A lower bound from overlapping impurity models for an 11-site piece of the triangular lattice in the Hubbard model

The sites, with one orbital each, lie on a triangular grid:

   1   2   3   4
 5       6   7   8
           9  10  11

The 18 nearest-neighbour bonds are 1–2–3–4, 6–7–8, 9–10–11, 1–5, 2–6, 3–6, 3–7, 4–7, 4–8, 6–9, 7–9, 7–10, 8–10 and 8–11. The Hamiltonian is H = −t Σ hᵢⱼ + U Σ nᵢ↑nᵢ↓, where hᵢⱼ = Σσ (c†ᵢσ cⱼσ + h.c.) hops along a bond. Here t = −1 and U = 4, so energies are in units of |t|.

We bound E₀, the lowest energy of this finite lattice model with 11 electrons, by writing H as small impurity models plus free electrons.

Bounds are rounded outwards (lower ones down, upper ones up). Gaps and their percentages come from the printed numbers.

The one-electron levels are −2.093, −2, −1.514, −1.251, −1, −0.677, 0.298, 1, 1.208, 2.124 and 3.904, so 11 free electrons leave an open shell, with one in the orbital at −0.677. The best determinant found gives −6.272 and a Lanczos vector of spin 1/2 over 213,444 determinants gives E₀ ≤ −7.897. The difference, 1.625, serves as the correlation energy.

Let P be the spin-summed density matrix of free electrons at a temperature τ. For τ = 1, the best of seven tried for single sites, the chemical potential is −0.19 and the occupations, each rounded from its full value, are 1.74, 1.72, 1.58, 1.49, 1.39, 1.24, 0.76, 0.47, 0.40, 0.18 and 0.03. In P, site i is tied to just one other orbital, its bath fᵢ ∝ Σ Pᵢⱼcⱼ over j ≠ i. Since 4n↑n↓ = 2(n − 1)² + 2(n − 1), we take from H, for each site, the two-orbital piece 2(nᵢ − 1)² − vΣσ(c†ᵢσfᵢσ + h.c.) + a(nᵢ − 1) + b(Σσ f†ᵢσfᵢσ − 1), with fᵢ normalized. What remains has no interaction, and the lowest energies of all the parts add up to a lower bound, although the fᵢ overlap. A piece's lowest energy is taken over all electron numbers. Below, fᵢ is row i of 100P, rounded and without its smallest entries, for the first of the equivalent sites; v, a and b are tuned; and the slack is the piece's mean in the symmetry-averaged trial state less its bound.

sites | fᵢ ∝ | v | a | b | energy ≥ | slack
1 | −43c₅ − 39c₂ + 3c₇ + 2c₃ + 2c₆ | 0.62 | 0.56 | 0.24 | −0.6004 | 0.113
2 | −39c₁ − 34c₃ − 34c₆ + 6c₇ + 5c₄ + 5c₉ + 3c₈ + 3c₁₀ − 2c₁₁ | 0.63 | 0.49 | 0.42 | −0.6090 | 0.160
3, 6 | −34c₂ − 34c₄ − 31c₆ − 28c₇ + 8c₉ + 8c₁₀ + 4c₈ + 3c₁₁ + 2c₁ + 2c₅ | 0.66 | 0.33 | 0.47 | −0.6575 | 0.167
4, 9 | −34c₃ − 34c₈ − 31c₇ + 10c₉ + 8c₆ + 8c₁₀ + 5c₂ + 5c₁₁ | 0.63 | 0.34 | 0.27 | −0.6090 | 0.147
5 | −43c₁ + 2c₃ + 2c₆ | 0.39 | 0.69 | 0.18 | −0.2808 | 0.055
7 | −31c₄ − 31c₉ − 28c₃ − 28c₆ − 27c₈ − 27c₁₀ + 6c₂ + 6c₁₁ + 3c₁ | 0.99 | 0.22 | 0.94 | −1.2630 | 0.159
8, 10 | −36c₁₁ − 34c₄ − 31c₁₀ − 27c₇ + 8c₆ + 8c₉ + 4c₃ + 3c₂ | 0.72 | 0.35 | 0.54 | −0.7560 | 0.150
11 | −36c₈ − 36c₁₀ + 6c₇ + 5c₄ + 5c₉ + 3c₃ + 3c₆ − 2c₂ | 0.5 | 0.44 | 0.29 | −0.4165 | 0.117

The 11 pieces add up to at least −7.2147. H's one-body matrix less theirs has eigenvalues e = −1.514, −1.363, −1.094, −0.766, −0.750, −0.746, −0.745, −0.744, −0.738, −0.627 and 0.018, and the remainder is Σ e(n − 1) over those orbitals. With 11 electrons Σ e(n − 1) is at least −2.651, so E₀ ≥ −2.651 − 7.2147 = −9.8657. The 11 pieces' slacks add up to 1.532, which is 78% of the 1.9687 between this and the upper bound.

With P unrounded, τ sets how far the baths reach. A piece can also be a bond with its baths (orthogonalized to it and each other), any one-body terms and tuned shares of U. Each bound is found and verified in about 0.3 s for sites and 1.5 s for bonds, and gaps are shares of the correlation energy.

τ | neighbours' share of Σ Pᵢⱼ², i ≠ j | E₀ ≥ from 11 sites | gap | E₀ ≥ from 18 bonds | gap
0.1 | 83% | −10.721 | 174% | −9.530 | 100%
0.2 | 84% | −10.484 | 159% | −9.403 | 93%
0.3 | 86% | −10.379 | 153% | −9.334 | 88%
0.5 | 90% | −10.154 | 139% | −9.236 | 82%
0.7 | 93% | −9.982 | 128% | −9.168 | 78%
1 | 96% | −9.869 | 121% | −9.106 | 74%
2 | 99% | −9.907 | 124% | −9.117 | 75%

Without baths, the bounds and gaps are −15.963 (496%) for sites, −14.081 (381%) for bonds, −11.090 (196%) for triples and −9.639 (107%) for connected sets of four. At best, −9.106 ≤ E₀ ≤ −7.897. At other U, the best of those temperatures give:

U | best determinant | E₀ ≤ | τ | E₀ ≥ from sites | gap | τ | E₀ ≥ from bonds | gap
0.5 | −14.9918 | −15.0241 | 0.3 | −15.2348 | 652% | 0.1 | −15.1077 | 259%
1 | −13.602 | −13.732 | 0.3 | −14.162 | 331% | 0.1 | −13.953 | 170%
2 | −10.865 | −11.388 | 0.7 | −12.414 | 196% | 0.3 | −11.987 | 115%
8 | −3.378 | −4.293 | 2 | −6.884 | 283% | 2 | −5.774 | 162%